A ferromagnet with one antiferromagnetic bond on a graph of six sites and twelve bonds

For spins ½, Dᵢⱼ = 1/4 − Sᵢ·Sⱼ projects a pair on its singlet. Up to which K is the polarized state, of energy 0, a ground state?
  (a) H = D₁₂ + D₁₃ + D₁₄ + 3D₂₃ + D₂₅ + D₃₄ + 3D₃₅ + D₃₆ + 3D₄₅ + D₄₆ + D₅₆ − K·D₂₄
  (b) H = 4D₁₂ + 2D₁₃ + 2D₁₄ + D₂₄ + 2D₂₅ + D₃₄ + D₃₅ + 2D₃₆ + D₄₅ + 2D₄₆ + 4D₅₆ − K·D₂₃
  (c) H = D₁₂ + D₁₃ + D₁₄ + D₂₃ + D₂₄ + D₃₄ + D₃₅ + D₃₆ + D₄₅ + D₄₆ + D₅₆ − K·D₂₅
  (d) H = 2D₁₃ + 2D₁₄ + 2D₂₃ + 2D₂₄ + 3D₂₅ + 4D₃₄ + 2D₃₅ + 2D₃₆ + 2D₄₅ + 2D₄₆ + 4D₅₆ − K·D₁₂

Bounds are rounded outwards (lower ones down, upper ones up).

(a) By the octopus inequality of Caputo, Liggett and Richthammer, a star of positive couplings obeys Σᵢ JᵢDₖᵢ ≥ Σ JᵢJⱼDᵢⱼ/ΣJ, summed over the pairs of its ends, just as a star of conductances equals a mesh. Remove sites 1, 6, 3 and 5 in turn:
  D₁₂ + D₁₃ + D₁₄ ≥ (1/3)D₂₃ + (1/3)D₂₄ + (1/3)D₃₄, making (10/3)D₂₃ and (4/3)D₃₄
  D₃₆ + D₄₆ + D₅₆ ≥ (1/3)D₃₄ + (1/3)D₃₅ + (1/3)D₄₅, making (5/3)D₃₄, (10/3)D₃₅ and (10/3)D₄₅
  (10/3)D₂₃ + (5/3)D₃₄ + (10/3)D₃₅ ≥ (2/3)D₂₄ + (4/3)D₂₅ + (2/3)D₄₅, making D₂₄, (7/3)D₂₅ and 4D₄₅
  (7/3)D₂₅ + 4D₄₅ ≥ (28/19)D₂₄, making (47/19)D₂₄
So H ≥ (47/19 − K)D₂₄, whatever the number of flipped spins.

One flipped spin with amplitudes cᵢ has 2⟨ψ|Dᵢⱼ|ψ⟩ = (cᵢ − cⱼ)². Take the network's voltages, in reverse order: c₂ = 95, c₄ = 0,
  c₅ = (7c₂ + 12c₄)/19 = 35
  c₃ = (2c₂ + c₄ + 2c₅)/5 = 52
  c₆ = (c₃ + c₄ + c₅)/3 = 29
  c₁ = (c₂ + c₃ + c₄)/3 = 49
Then 2⟨ψ|H|ψ⟩ = 46² + 3² + 49² + 3·43² + 60² + 52² + 3·17² + 23² + 3·35² + 29² + 6² − 95²K = 22325 − 9025K. The threshold is exactly K = 47/19 ≈ 2.4737.

Subtracting the mean of c leaves this unchanged, and makes the squared norm 16196 − 260²/6 = 14788/3. At K = 3, then, the ground-state energy is at least 47/19 − 3 = −10/19 ≥ −0.5264 and at most (22325 − 27075)/(2·(14788/3)) ≤ −0.4818. Numerically (uncertified) it is −0.489.

(b) Remove sites 1, 6, 4 and 5 in turn:
  4D₁₂ + 2D₁₃ + 2D₁₄ ≥ D₂₃ + D₂₄ + (1/2)D₃₄, making 2D₂₄ and (3/2)D₃₄
  2D₃₆ + 2D₄₆ + 4D₅₆ ≥ (1/2)D₃₄ + D₃₅ + D₄₅, making 2D₃₄, 2D₃₅ and 2D₄₅
  2D₂₄ + 2D₃₄ + 2D₄₅ ≥ (2/3)D₂₃ + (2/3)D₂₅ + (2/3)D₃₅, making (5/3)D₂₃, (8/3)D₂₅ and (8/3)D₃₅
  (8/3)D₂₅ + (8/3)D₃₅ ≥ (4/3)D₂₃, making 3D₂₃
So H ≥ (3 − K)D₂₃.

The voltages are c₂ = 8, c₃ = 0,
  c₅ = (c₂ + c₃)/2 = 4
  c₄ = (c₂ + c₃ + c₅)/3 = 4
  c₆ = (c₃ + c₄ + 2c₅)/4 = 3
  c₁ = (2c₂ + c₃ + c₄)/4 = 5
Then 2⟨ψ|H|ψ⟩ = 4·3² + 2·5² + 2·1² + 4² + 2·4² + 4² + 4² + 2·3² + 2·1² + 4·1² − 8²K = 192 − 64K. The threshold is exactly K = 3.

The squared norm becomes 130 − 24²/6 = 34. At K = 4, then, the ground-state energy is at least 3 − 4 = −1 and at most (192 − 256)/(2·34) = −16/17 ≤ −0.9411. Numerically it is −0.953.

(c) Remove sites 1, 6, 3 and 4 in turn:
  D₁₂ + D₁₃ + D₁₄ ≥ (1/3)D₂₃ + (1/3)D₂₄ + (1/3)D₃₄, making (4/3)D₂₃, (4/3)D₂₄ and (4/3)D₃₄
  D₃₆ + D₄₆ + D₅₆ ≥ (1/3)D₃₄ + (1/3)D₃₅ + (1/3)D₄₅, making (5/3)D₃₄, (4/3)D₃₅ and (4/3)D₄₅
  (4/3)D₂₃ + (5/3)D₃₄ + (4/3)D₃₅ ≥ (20/39)D₂₄ + (16/39)D₂₅ + (20/39)D₄₅, making (24/13)D₂₄ and (24/13)D₄₅
  (24/13)D₂₄ + (24/13)D₄₅ ≥ (12/13)D₂₅, making (4/3)D₂₅
So H ≥ (4/3 − K)D₂₅.

The voltages are c₂ = 6, c₅ = 0,
  c₄ = (c₂ + c₅)/2 = 3
  c₃ = (4c₂ + 5c₄ + 4c₅)/13 = 3
  c₆ = (c₃ + c₄ + c₅)/3 = 2
  c₁ = (c₂ + c₃ + c₄)/3 = 4
Then 2⟨ψ|H|ψ⟩ = 2² + 1² + 1² + 3² + 3² + 3² + 1² + 3² + 1² + 2² − 6²K = 48 − 36K. The threshold is exactly K = 4/3 ≈ 1.3333.

The squared norm becomes 74 − 18²/6 = 20. At K = 2, then, the ground-state energy is at least 4/3 − 2 = −2/3 ≥ −0.6667 and at most (48 − 72)/(2·20) = −3/5 = −0.6. Numerically it is −0.618.

(d) Remove sites 6, 5, 3 and 4 in turn:
  2D₃₆ + 2D₄₆ + 4D₅₆ ≥ (1/2)D₃₄ + D₃₅ + D₄₅, making (9/2)D₃₄, 3D₃₅ and 3D₄₅
  3D₂₅ + 3D₃₅ + 3D₄₅ ≥ D₂₃ + D₂₄ + D₃₄, making 3D₂₃, 3D₂₄ and (11/2)D₃₄
  2D₁₃ + 3D₂₃ + (11/2)D₃₄ ≥ (4/7)D₁₂ + (22/21)D₁₄ + (11/7)D₂₄, making (64/21)D₁₄ and (32/7)D₂₄
  (64/21)D₁₄ + (32/7)D₂₄ ≥ (64/35)D₁₂, making (12/5)D₁₂
So H ≥ (12/5 − K)D₁₂.

The voltages are c₁ = 15, c₂ = 0,
  c₄ = (2c₁ + 3c₂)/5 = 6
  c₃ = (4c₁ + 6c₂ + 11c₄)/21 = 6
  c₅ = (c₂ + c₃ + c₄)/3 = 4
  c₆ = (c₃ + c₄ + 2c₅)/4 = 5
Then 2⟨ψ|H|ψ⟩ = 2·9² + 2·9² + 2·6² + 2·6² + 3·4² + 2·2² + 2·1² + 2·2² + 2·1² + 4·1² − 15²K = 540 − 225K. The threshold is exactly K = 12/5 = 2.4.

The squared norm becomes 338 − 36²/6 = 122. At K = 3, then, the ground-state energy is at least 12/5 − 3 = −3/5 = −0.6 and at most (540 − 675)/(2·122) = −135/244 ≤ −0.5532. Numerically it is −0.559.